The magnetization curve of a spin-(1, 1, 1, ½) Heisenberg strip with four sites and three triangles per cell

Each cell n ∈ ℤ has spins aₙ, bₙ, cₙ and dₙ of lengths 1, 1, 1 and ½ (ħ = 1), and

H = H₀ − h Sᶻ_total, with H₀ = Σₙ [aₙ·bₙ + aₙ·cₙ + aₙ·dₙ + bₙ·cₙ + cₙ·dₙ + cₙ·aₙ₊₁ + dₙ·aₙ₊₁].

Bound M, the ground state's Sᶻ per cell, for h ≥ 0.

Bounds on energies, M and h are rounded outwards (lower ones down, upper ones up). Widths come from the printed bounds.

Let e(h) be the ground-state energy per cell. At h = 3, the translates of

K = a₁·b₁ + a₁·c₁ + a₁·d₁ + b₁·c₁ + c₁·d₁ + c₁·a₂ + d₁·a₂ − 2 aᶻ₁ − aᶻ₂ − 3 bᶻ₁ − 3 cᶻ₁ − 3 dᶻ₁

add up to H. The lowest sectors of K begin at −8.068 for total Sᶻ = ½ (35 states), −8.166 for 3/2 (26), −7.915 for 5/2 (14) and −6.953 for 7/2 (5). So e(3) ≥ −8.166.

Below, L ≤ e comes in the same way from clusters of up to seven spins, with the best added operator that cancels between translates. These are separate certificates, which are not printed, and L(3) = −8.056 improves on the bound from K. A matrix-product state with ⟨H₀⟩ ≤ ε and magnetization m (both rounded safely) gives e ≤ U = ε − hm, rounded up. Reversing all spins shows that M ≥ 0 for h > 0. A ground state at h is a trial state at h′, so (h′ − h)M ≤ U(h) − L(h′), and the best h′ on each side gives the last column. A cluster certificate proves M = 3.5 for h > 5.925.

h | ε | m | U | L | proved M
0 | −4.463 | 0 | −4.463 | −4.595 | within ±0.61
0.5 | −4.4248 | 0.5 | −4.6748 | −4.766 | 0.15 to 0.88
1 | −3.7523 | 1.2287 | −4.981 | −5.114 | 0.43 to 1.54
1.5 | −3.4754 | 1.5 | −5.7254 | −5.807 | 1.22 to 1.56
2 | −3.4754 | 1.5 | −6.4754 | −6.552 | 1.36 to 1.59
2.5 | −3.4754 | 1.5 | −7.2254 | −7.3 | 1.41 to 1.67
3 | −3.4754 | 1.5 | −7.9754 | −8.056 | 1.44 to 1.98
3.5 | −2.1032 | 1.9273 | −8.8487 | −8.963 | 1.58 to 2.30
4 | −0.952 | 2.2345 | −9.89 | −9.995 | 1.85 to 2.60
4.5 | 0.1679 | 2.5 | −11.0821 | −11.195 | 2.17 to 2.80
5 | 1.5486 | 2.791 | −12.4064 | −12.482 | 2.42 to 3.10
5.5 | 2.9851 | 3.0645 | −13.8696 | −13.963 | 2.77 to 3.27
6 | 5.5 | 3.5 | −15.5 | −15.5 | 3.5

The trial energy −3.4754 − 1.5h exceeds L(1) by at most 0.139 and L(3) by at most 0.0806, so 1.5 − 0.139/(h − 1) ≤ M ≤ 1.5 + 0.0806/(3 − h) in between. For 1.875 ≤ h ≤ 2.625, this keeps M within 1.34 to 1.72, where 3/2 is 3/7 of saturation. The trial state at h = 1.5 has, averaged over n, ⟨aᶻₙ⟩ = −0.717, ⟨bᶻₙ⟩ = 0.928, ⟨cᶻₙ⟩ = 0.841, ⟨dᶻₙ⟩ = 0.448, ⟨aₙ·bₙ⟩ = −1.236, ⟨aₙ·cₙ⟩ = −1.116, ⟨aₙ·dₙ⟩ = −0.588, ⟨bₙ·cₙ⟩ = 0.865, ⟨cₙ·dₙ⟩ = 0.494, ⟨cₙ·aₙ₊₁⟩ = −1.332 and ⟨dₙ·aₙ₊₁⟩ = −0.561.

At h = 2.5, the rows 1.5 and 3 give (−5.807 + 7.2254)/1 ≤ M ≤ (−7.2254 + 8.056)/0.5. That interval depends on the cluster (a run of sites in the order a₁, b₁, c₁, d₁, a₂, …) as follows.

best of up to three clusters of each length, by the sum of both L | L(1.5) | L(3) | M(2.5) | width, as a part of saturation | time
a₁…a₂ | −6.139 | −8.166 | 1.08 to 1.89 | 23% | 0.3 s
a₁…b₂ | −6.066 | −8.135 | 1.15 to 1.82 | 19% | 1 s
first table (up to 7 spins) | −5.807 | −8.056 | 1.41 to 1.67 | 7.4% | 5 s

The rounded table can't prove an exactly flat plateau, but it limits how wide one can be. A state of magnetization M has ⟨H₀⟩ ≥ L + hM for every row of the first table. To be a ground state it must lie at or below every trial energy, which is possible only between the fields listed here for chosen values of M.

M | ⟨H₀⟩ ≥ | lowest h | highest h
1/2 | −4.516 | 0 | (−3.4754 + 4.516)/(1.5 − 0.5) ≤ 1.05
3/2 | −3.55 | (−3.55 + 4.4248)/(1.5 − 0.5) ≥ 0.87 | (−2.1032 + 3.55)/(1.9273 − 1.5) ≤ 3.39
5/2 | 0.055 | (0.055 + 0.952)/(2.5 − 2.2345) ≥ 3.79 | (1.5486 − 0.055)/(2.791 − 2.5) ≤ 5.14